Energy bounds for the spin-3/2 Heisenberg chain with bonds from the substitution A → AB, B → BABB

An infinite chain has spins Sₙ of length 3/2 (ħ = 1). A bond of type A adds Sₙ·Sₙ₊₁ to H, and one of type B adds −Sₙ·Sₙ₊₁. The letters are those of the infinite word that A → AB, B → BABB generates. Bound the ground-state energy per site, e.

Bounds are rounded outwards (lower ones down, upper ones up). Gaps come from the printed bounds.

The word begins ABBABBBABBABBABBBABBBABB. The letter counts transform by [[1, 1], [1, 3]], with leading eigenvalue 2 + √2, so A and B have frequencies (2 − √2)/2 and √2/2. Counting longer words in the substituted ones gives theirs likewise. Share each term equally among the windows of three spins that hold it. H is the sum of the windows' operators, so e is at least the mean of their lowest levels.

bonds | frequency | operator | lowest level
AB | (2 − √2)/2 | 0.5 S₁·S₂ − 0.5 S₂·S₃ | −2.7156
BA | (2 − √2)/2 | −0.5 S₁·S₂ + 0.5 S₂·S₃ | −2.7156
BB | −1 + √2 | −0.5 S₁·S₂ − 0.5 S₂·S₃ | −2.25

So e ≥ −2.5228.

On four spins equal shares give −2.5002. Shares may depend on the word, if they still add up along the chain. These optimized and rounded ones do better:

bonds | frequency | operator | lowest level
ABB | (2 − √2)/2 | 0.5 S₁·S₂ − 0.75 S₂·S₃ − 0.25 S₃·S₄ | −3.7803
BAB | (2 − √2)/2 | 0 | 0
BBA | (2 − √2)/2 | −0.25 S₁·S₂ − 0.75 S₂·S₃ + 0.5 S₃·S₄ | −3.7803
BBB | (−4 + 3√2)/2 | −0.25 S₁·S₂ − 0.5 S₂·S₃ − 0.25 S₃·S₄ | −2.25

So e ≥ −2.4875.

From above, cut the chain into blocks in symmetrized ground states, so that cut bonds average to zero. For example, open blocks have ground energies −3.750 for A, −2.250 for B, −7.603 for ABB, −7.606 for BAB and −6.750 for BBB. Optimized cuts give e ≤ −1.435 for blocks of up to 2 spins, −1.900 for 4, −2.096 for 6 and −2.186 for 8. With up to six, the main blocks are ABBBA (30% of the spins), BBABB (28%) and BABBA (21%). After 5 substitutions A and B become blocks of 232 and 560 spins that tile the chain with the frequencies of A and B. On them, matrix-product states of bond dimension 16 have energies of at most −562.21 and −1359.45, so the mean energy over the mean length gives e ≤ −2.426.

In the optimized lower bounds below, each window may pass to the next any operator on their common spins, which can beat the shares printed above. A gap is the distance to −2.426, as a fraction of |e| ≈ 2.426.

spins | words | equal shares | gap | optimized | gap | time
3 | 3 | −2.5228 | 4.0% | −2.5228 | 4.0% | 0.3 s
4 | 4 | −2.5002 | 3.1% | −2.4872 | 2.5% | 0.8 s
5 | 5 | −2.484 | 2.4% | −2.471 | 1.9% | 2 s

Hence −2.471 ≤ e ≤ −2.426. The lower bound comes from the optimized windows of five spins in this table, by a separate certificate that is not printed.